Is there a complete gap above band 6 of a tetragonal lattice with space group P4₂/mmc?

An atom in the infinite continuum has H = −∇² + V with

V = 0.6 (cos x + cos y) − 0.8 (cos x cos z − cos y cos z).

The coordinates are the phases bᵢ·r of the cell's reciprocal basis, so ∇² = ∂x² + ∂y² + 0.75∂z², with energies in units of ħ²b₁²/2m. Reciprocal vectors G = (h, j, l) have integer entries, and |G|² = h² + j² + 0.75l². Bound Δ = min E₇(k) − max E₆(k), over the whole Brillouin zone of the primitive cell.

Bounds are rounded outwards (lower ones down, upper ones up), and squared distances are rounded up. Percentages and bounds on Δ come from the printed numbers, unless marked “before rounding” or “by slope”.

Term by term V ≥ −(0.6×2 + 0.8×2) = −2.8, and subdividing the cell proves V ≥ v = −1.61.

Symmetry and time reversal leave 1/16 of the zone, a polyhedron with corners Γ = (0, 0, 0), Z = (0, 0, 1/2), X = (1/2, 0, 0), R = (1/2, 0, 1/2), M = (1/2, 1/2, 0) and A = (1/2, 1/2, 1/2), where |k|² ≤ 11/16. Plane waves up to a cutoff give upper bounds. On the rest H(k) ≥ d(G) = (|G| − |k|max)² − 1.61. If every d exceeds 1.3, subtracting Σ V|G⟩⟨G|V/(d − 1.3) over them (Schur) gives a lower matrix, whose levels below 1.3 are lower bounds at every k. Where a coarse search puts the edges, the two matrices give:

G² up to | waves | least d | E₆ at (1/4, 1/4, 0) | E₇ at Γ
3 | 29 | (√4 − 0.829)² − 1.61 ≈ −0.2 | ≤ 1.172, no lower bound | ≤ 0.946, no lower bound
5.75 | 81 | (√6.75 − 0.829)² − 1.61 ≈ 1.5 | [0.991, 1.053] | [0.893, 0.933]
9.75 | 147 | (√10 − 0.829)² − 1.61 ≈ 3.8 | [1.0456, 1.0471] | [0.92838, 0.92885]
14.75 | 277 | (√15.75 − 0.829)² − 1.61 ≈ 8.2 | [1.046504, 1.046529] | [0.928707, 0.928711]

With 277 waves, the symmetry points and corners show that Δ ≤ 0.929 − 0.913 = 0.016:

k | levels for V = 0 | lower bands, roughly | E₆ | E₇
Γ | 0, 3/4 (×2), 1 (×4) | −0.43, 0.08, 0.40, 0.68, 0.68 | [0.699, 0.700] | [0.928, 0.929]
Z | 3/16 (×2), 19/16 (×8) | −0.26, −0.26, 0.68, 0.68, 0.76 | [0.759, 0.760] | [1.046, 1.047]
X | 1/4 (×2), 1 (×4), 5/4 (×4) | −0.34, 0.02, 0.27, 0.48, 0.73 | [0.869, 0.870] | [1.002, 1.003]
R | 7/16 (×4), 23/16 (×8) | −0.23, −0.07, 0.05, 0.68, 0.72 | [0.788, 0.789] | [1.200, 1.201]
M | 1/2 (×4), 5/4 (×8) | −0.22, 0.05, 0.05, 0.49, 0.56 | [0.913, 0.914] | [1.077, 1.078]
A | 11/16 (×8) | −0.03, −0.03, 0.07, 0.07, 0.81 | [0.813, 0.814] | [1.092, 1.093]

In between, use that H(k) − |k|² is affine in k. Cut the domain into eight cells and freeze the six lowest states of each centre. Their top Ritz value is at least E₆ and convex in k, so the corners prove E₆ ≤ 1.465:

corners (worst 6 cells) | top Ritz value there
(1/4, 1/4, 1/4), X, R, A | 0.973, 1.044, 1.198, 1.465
Γ, X, M, (1/4, 1/4, 1/4) | 1.438, 1.084, 1.135, 0.972
Γ, Z, R, (1/4, 1/4, 1/4) | 1.413, 1.103, 1.071, 1.037
(1/4, 1/4, 1/4), Z, R, A | 0.958, 1.156, 1.300, 0.925
Γ, X, (1/4, 0, 1/4), (1/4, 1/4, 1/4) | 0.891, 0.981, 0.954, 1.287
(1/4, 1/4, 1/4), (1/2, 1/4, 1/4), M, A | 0.951, 0.935, 1.127, 1.189

For E₇, cut the domain afresh, and in each cell add to the lower matrix a large multiple of the projector on the centre's six lowest states. That has rank six, so the least eigenvalue μ is still at most E₇. For any point c, μ − |k − c|² is concave in k, so its least value at the corners bounds the whole cell. With rounded entries this gives E₇ ≥ 0.673:

corners (worst 6 cells) | μ there | c | squared distance to c | least difference
Γ, X, R, (1/4, 1/4, 1/4) | 0.706, 0.811, 0.927, 0.918 | (0.14, 0, 0.1) | 0.028, 0.138, 0.250, 0.092 | 0.673
Γ, Z, R, (1/4, 1/4, 1/4) | 0.704, 0.747, 1.031, 0.919 | (0, 0, 0.19) | 0.028, 0.073, 0.323, 0.128 | 0.674
(1/4, 1/4, 1/4), X, R, A | 0.948, 0.795, 0.871, 0.789 | (0.5, 0.25, 0.25) | 0.063, 0.110, 0.110, 0.110 | 0.679
Γ, X, M, (1/4, 1/4, 1/4) | 0.782, 0.808, 0.919, 0.948 | (0.22, 0.14, 0) | 0.068, 0.098, 0.208, 0.060 | 0.710
(1/4, 1/4, 1/4), Z, R, (1/4, 1/4, 1/2) | 0.924, 0.720, 1.116, 0.872 | Z | 0.172, 0, 0.250, 0.125 | 0.720
(1/4, 1/4, 1/4), (1/4, 1/4, 1/2), R, A | 0.851, 1.209, 0.755, 0.992 | (0.44, 0.06, 0.44) | 0.100, 0.075, 0.010, 0.200 | 0.745

Conversely, E₆ ≥ 1.05875 at about (0.217, 0.217, 0) and E₇ ≤ 0.89002 at about (0.500, 0.0005, 0.113), both found by the bisection below, so Δ ≤ −0.16873. The slack is the distance to that, as a share of its size. Now bisect the worst cell repeatedly, each half keeping its parent's bound if that is better. Here the corner values and distances aren't rounded. For comparison, the last column uses only that √(E + 1.61) has slope at most 1 in k, with at least as many cells.

cells | max E₆ ≤ | min E₇ ≥ | Δ ≥ | slack | time | Δ ≥, by slope
3 + 3 | 1.785 | 0.485 | −1.300 | 670% | 0.2 s | −2.922
8 + 8 | 1.465 | 0.676 | −0.789 | 368% | 0.6 s | −2.234
40 + 40 | 1.159 | 0.814 | −0.345 | 104% | 3.7 s | −1.292
200 + 200 | 1.0616 | 0.8848 | −0.1768 | 4.8% | 19 s | −0.699
800 + 800 | 1.05878 | 0.88962 | −0.16916 | 0.25% | 84 s | −0.423

So −0.16916 ≤ Δ ≤ −0.16873, and the bands overlap. Before rounding, the cutoff's uncertainty in the two levels behind the upper bound makes up 8.1% of this interval. Discarding the cells whose bounds rule them out puts the maximum within 0.015 of (0.217, 0.217, 0), up to symmetry. The symmetry points and corners alone overestimate Δ by at least 0.928 − 0.914 + 0.1687 = 0.1827.

The same proof at other depths gives:

V scaled by | max E₆ | min E₇ | Δ
0.5 | [1.265, 1.279] | [0.857, 0.858] | [−0.422, −0.407]
1 | [1.05875, 1.05878] | [0.88962, 0.89002] | [−0.16916, −0.16873]
1.5 | [0.928, 0.929] | [0.579, 0.580] | [−0.350, −0.348]
2 | [0.652, 0.654] | [0.147, 0.149] | [−0.507, −0.503]